O(3) quantum rotors on the honeycomb lattice with second neighbours

Each site of the infinite honeycomb lattice with second neighbours (short bonds to first and long bonds to second neighbours) has a unit vector n with 3 components, whose squared angular momentum L² has levels l(l + 1). A site has 3 short bonds and 6 long bonds.
H = ½ Σ L_i² − (3/2) Σ_short n_i·n_j − (3/8) Σ_long n_i·n_j.
Bound the ground-state energy per site, e.

Bounds are rounded outwards (lower ones down, upper ones up). Gaps come from the printed bounds.

Write the coupling as −(27/8)n·γn, where the matrix γ has 2/9 on short bonds and 1/18 on long bonds. Then −1 ≤ γ ≤ 1, and dropping L² gives e ≥ −27/8. Next give each bond the share |γ_ij| of its ends' kinetic energy. Its ground state is rotation invariant, and there it is |γ_ij| times the pendulum L² − (27/4) cos θ, with cos θ = n_i·n_j, which is tridiagonal on the zonal harmonics C_l, since cos θ C_l = ((l + 1)C_(l+1) + l C_(l−1))/(2l + 1). Its off-diagonal entries are negative, so putting any positive numbers in place of the C_l bounds it by the least ratio of a row's value to its C_l. Successive ratios C_l/C_(l−1) = 0.533, 0.306, 0.192, 0.13, 0.103, 1, 1, … give at least −3.602. The shares add up to ½ per site, so e ≥ −1.801.

Completing a square gives L_i² ≥ div F_i − F_i² for any tangent field F_i. For a matrix B = b(γ), let F_i be the part of (Bn)_i tangent to the sphere, and s = n_i·(Bn)_i. Then L_i² ≥ 2(B_ii − s) + s² − (Bn)_i², and s² − 2s ≥ −1. What is left of H is a quadratic form in unit vectors, which its extreme eigenvalue bounds, so
e ≥ tr b − 1/2 − ½ max(b² + (27/4)γ),
with the trace taken per site and the maximum over −1 ≤ γ ≤ 1. Closed walks, with steps u = 2/9 and v = 1/18, give tr γ² = 3u² + 6v² = 1/6, tr γ³ = 18u²v + 12v³ = 25/486, tr γ⁴ = 15u⁴ + 180u²v² + 90v⁴ ≈ 0.0649, tr γ⁵ = 240u⁴v + 1260u²v³ + 360v⁵ ≈ 0.0434 and tr γ⁶ = 93u⁶ + 3240u⁴v² + 9450u²v⁴ + 2040v⁶ ≈ 0.0401, while tr γ = 0.
b = 2.15 − 1.57γ has tr b = 2.15 and b² + (27/4)γ = 4.6225 − 0.001γ + 2.4649γ² ≤ 7.089, so e ≥ −1.895.
b = 2.59 − 1.49γ − 0.9γ² has tr b = 2.44 and b² + (27/4)γ = 6.7081 − 0.9682γ − 2.4419γ² + 2.682γ³ + 0.81γ⁴ ≤ 6.791, so e ≥ −1.456.
b = 2.6 − 1.35γ − 0.69γ² − 0.41γ³ has tr b ≈ 2.46391 and b² + (27/4)γ = 6.76 − 0.27γ − 1.7655γ² − 0.269γ³ + 1.5831γ⁴ + 0.5658γ⁵ + 0.1681γ⁶ ≤ 6.773, so e ≥ −1.423.
The spherical model's b = √(6.75 − (27/4)γ) has tr b ≥ 2.5164 by Gauss quadrature, so e ≥ −1.359, which is the spin-wave energy less 1/2.

From above, independent rotors with |ψ|² = exp(κ cos θ) have ⟨cos θ⟩ = m(κ) = coth κ − 1/κ and energy ¼κm − (27/8)m². At κ = 4.5, m = 0.7780 and e ≤ −1.167. The bound from a Jastrow state, |ψ|² = exp(−0.54 × potential energy), is only −0.298.

The table collects the lower bounds, by the degree of b. Gaps to −1.167 are relative to the best trial state's |e|, 1.167.
method | e ≥ | gap | seconds
single bonds | −1.801 | 54% | –
degree 1 | −1.895 | 62% | 0.005
degree 2 | −1.456 | 25% | 0.008
degree 3 | −1.423 | 22% | 0.02
degree 5 | −1.376 | 18% | 0.02
degree 8 | −1.363 | 17% | 0.09
square root | −1.359 | 16% | 0.2
So −1.359 ≤ e ≤ −1.167. Second-order perturbation theory gives −(3/2 × 9/4 + 3 × 9/64)/6 ≈ −0.633, above a trial state. Spin waves give −27/8 + 2.516 ≈ −0.86, above a trial state.

With the coupling scaled, and the better lower bound's gap relative to the size of the upper bound:
factor | e ≥ (bonds) | e ≥ (square root) | e ≤ | state | gap
1/8 | −0.0575 | −0.0172 | −0.0094 | Jastrow | 83%
1/4 | −0.208 | −0.086 | −0.034 | Jastrow | 153%
1/2 | −0.659 | −0.409 | −0.258 | product | 59%
2 | −4.413 | −3.692 | −3.460 | product | 6.7%
4 | −10.089 | −8.968 | −8.685 | product | 3.3%
16 | −46.94 | −44.44 | −43.98 | product | 1.0%